Ground-state bootstrap of a ring of quartic oscillators with one diagonal

On the whole of ℝ⁴, with ħ = 1, H = ½(p_x² + p_y² + p_z² + p_w²) + V and
  V = (x² + y² + z² + w²) + 0.5(x⁴ + y⁴ + z⁴ + w⁴) + 0.25[(x² − w²)² + (x² − z²)² + (z² − w²)²] + [(x² − y²)² + (y² − z²)²] − 0.5x².
Bound the ground energy E₀ on both sides.

Bounds, including derived ones, are rounded outwards (lower ones down, upper ones up). Widths, growth factors and percentages come from the printed numbers, and keep two significant digits.

Expanded, V = 2x⁴ − 2x²y² − 0.5x²z² − 0.5x²w² + 2.5y⁴ − 2y²z² + 2z⁴ − 0.5z²w² + w⁴ + 0.5x² + y² + z² + w². The ground state is invariant under w → −w, z → −z, y → −y and x → −x. The partial derivatives of V are
  V_x = 8x³ − 4xy² − xz² − xw² + x
  V_y = −4x²y + 10y³ − 4yz² + 2y
  V_z = −x²z − 4y²z + 8z³ − zw² + 2z
  V_w = −x²w − z²w + 4w³ + 2w
Stationarity, ⟨[H, O]⟩ = 0, gives
  O = xp_x: ⟨p_x²⟩ = 8⟨x⁴⟩ − 4⟨x²y²⟩ − ⟨x²z²⟩ − ⟨x²w²⟩ + ⟨x²⟩
  O = yp_y: ⟨p_y²⟩ = −4⟨x²y²⟩ + 10⟨y⁴⟩ − 4⟨y²z²⟩ + 2⟨y²⟩
  O = zp_z: ⟨p_z²⟩ = −⟨x²z²⟩ − 4⟨y²z²⟩ + 8⟨z⁴⟩ − ⟨z²w²⟩ + 2⟨z²⟩
  O = wp_w: ⟨p_w²⟩ = −⟨x²w²⟩ − ⟨z²w²⟩ + 4⟨w⁴⟩ + 2⟨w²⟩
So E₀ = ⟨ε⟩, with ε = 6x⁴ − 6x²y² − 1.5x²z² − 1.5x²w² + 7.5y⁴ − 6y²z² + 6z⁴ − 1.5z²w² + 3w⁴ + x² + 2y² + 2z² + 2w².

Every state has ⟨O†O⟩ ≥ 0, and the ground state also has ⟨O†[H, O]⟩ ≥ 0, as O cannot lower its energy. For O = ∂_x + W, with a polynomial W, these are ⟨P⟩ ≥ 0 and ⟨N⟩ ≥ 0, where
  P = xV_x + W² − W_x, N = ½V_xx − 2WV_x + 0.5|∇W|², and likewise in the other variables.

From below:
  O = ∂_x + 1.4x: P₁ = 8x⁴ − 4x²y² − x²z² − x²w² + 2.96x² − 1.4
  O = ∂_y + 1.6y: P₂ = −4x²y² + 10y⁴ − 4y²z² + 4.56y² − 1.6
  O = ∂_z + 1.6z: P₃ = −x²z² − 4y²z² + 8z⁴ − z²w² + 4.56z² − 1.6
  O = ∂_w + 1.6w: P₄ = −x²w² − z²w² + 4w⁴ + 4.56w² − 1.6
  ε − 0.5P₁ − 0.5P₂ − 0.5P₃ − 0.5P₄ = 2x⁴ − 2x²y² − 0.5x²z² − 0.5x²w² + 2.5y⁴ − 2y²z² + 2z⁴ − 0.5z²w² + w⁴ − 0.48x² − 0.28y² − 0.28z² − 0.28w² + 3.1
This equals 2.85 + vᵀGv, where the positive pivots of G's Gaussian elimination show that it is a sum of squares:
  v = (w², z², y², x², 1), G = [1, −0.25, 0, −0.25, −0.14; −0.25, 2, −1, −0.25, −0.14; 0, −1, 2.5, −1, −0.14; −0.25, −0.25, −1, 2, −0.24; −0.14, −0.14, −0.14, −0.24, 0.25], pivots ≈ 1.0, 1.9, 2.0, 1.2, 0.029
Hence E₀ ≥ 2.85.

From above:
  O = ∂_x + 3.6x: N₅ = −57.6x⁴ + 28.8x²y² + 7.2x²z² + 7.2x²w² + 4.8x² − 2y² − 0.5z² − 0.5w² + 6.98
  O = ∂_y + 3.9y: N₆ = 31.2x²y² − 78y⁴ + 31.2y²z² − 2x² − 0.6y² − 2z² + 8.605
  O = ∂_z + 3.5z: N₇ = 7x²z² + 28y²z² − 56z⁴ + 7z²w² − 0.5x² − 2y² − 2z² − 0.5w² + 7.125
  O = ∂_w + 2.5w: N₈ = 5x²w² + 5z²w² − 20w⁴ − 0.5x² − 0.5z² − 4w² + 4.125
  −ε − 0.2N₅ − 0.2N₆ − 0.2N₇ − 0.3N₈ = 5.52x⁴ − 6x²y² − 1.34x²z² − 1.44x²w² + 8.1y⁴ − 5.84y²z² + 5.2z⁴ − 1.4z²w² + 3w⁴ − 1.31x² − 1.08y² − 0.95z² − 0.6w² − 5.7795
This equals −6.6 + vᵀGv:
  v = (w², z², y², x², 1), G = [3, −0.7, 0, −0.72, −0.3; −0.7, 5.2, −2.92, −0.67, −0.475; 0, −2.92, 8.1, −3, −0.54; −0.72, −0.67, −3, 5.52, −0.655; −0.3, −0.475, −0.54, −0.655, 0.8205], pivots ≈ 3.0, 5.0, 6.4, 3.3, 0.12
Hence E₀ ≤ 6.6.

Give weight 1 to x, y, z and w and weight 2 to each momentum. Both conditions, for all O up to a total weight, and stationarity, for products of two such O, form a semidefinite program in the moments. Its least and greatest ⟨H⟩ bound E₀, and its duals are checked exactly. The width between the bounds is relative to the zero-point energy, E₀ − min V ≈ 3.79.

constraints | free moments | lower | upper | width | seconds
⟨V⟩ with position moments only | 14 | −0.0001 | none | — | 0.08
weight 2, without ⟨O†[H, O]⟩ ≥ 0 | 14 | 2.87 | none | — | 0.1
weight 2 (19 operators) | 14 | 2.87 | 6.12 | 0.86 | 0.2
weight 3 (55 operators) | 40 | 3.7782 | 3.90 | 0.032 | 0.5
weight 4 (140 operators) | 93 | 3.78770 | 3.7900 | 6.1×10⁻⁴ | 3
weight 5 (316 operators) | 205 | 3.7878344 | 3.7878445 | 2.7×10⁻⁶ | 23

Trial states give E₀ ≤ 3.7939 (Hartree product) and E₀ ≤ 3.7878370 (15 oscillator states a variable). The bootstrap's upper bound passes the first at weight 4.

With constraints left out at weight 4, each bound's distance from the opposite end of the best interval, [3.7878344, 3.7878370], grows by the factor in brackets:

restriction | lower | upper
⟨O†O⟩ only without momenta | 3.03 (×5500) | 4.05 (×120)
⟨O†[H, O]⟩ ≥ 0 only to weight 3, stationarity kept | 3.7782 (×70) | 3.90 (×52)
⟨O†O⟩ only to weight 3 | 3.7788 (×66) | 3.824 (×17)
no O of weight 4 acts on y | 3.7839 (×29) | 3.832 (×20)
no O of weight 4 acts on z | 3.7848 (×22) | 3.827 (×18)

The same constraints bound other means. The further columns are uncertified.

mean of | certified at weight 4 | a loose optimum at weight 2, without ⟨O†[H, O]⟩ ≥ 0 | Hartree product state
x² | [0.2336, 0.2347] | 0.36 | 0.23
y² | [0.20987, 0.21071] | 0.32 | 0.21
z² | [0.21734, 0.21799] | 0.31 | 0.22
w² | [0.24357, 0.24388] | 0.31 | 0.24
x²y² | [0.05196, 0.05258] | 0.11 | 0.049
z²w² | [0.05381, 0.05418] | 0.097 | 0.053
y²w² | [0.05115, 0.05160] | 0.099 | 0.051
x⁴ | [0.14763, 0.14798] | 0.13 | 0.15
p_x² | [1.0967, 1.0983] | 0.70 | 1.10

O = w + 0.02x²w + 0.02z²w − 0.07w³ has zero mean, ⟨O[H, O]⟩ ≤ 0.4613 and ⟨O²⟩ ≥ 0.2255, so E₁ − E₀ ≤ 2.046 (diagonalization gives 2.042). A Gaussian with variances 0.22, 0.2, 0.21 and 0.24 gives E₀ ≤ 3.8504, above the best upper bound by 1.7% of the zero-point energy. The harmonic approximation min V + ½Σω, with min V ≈ 0 and ω ≈ 1, 1.41, 1.41, 1.41, gives 2.615, which is provably too low.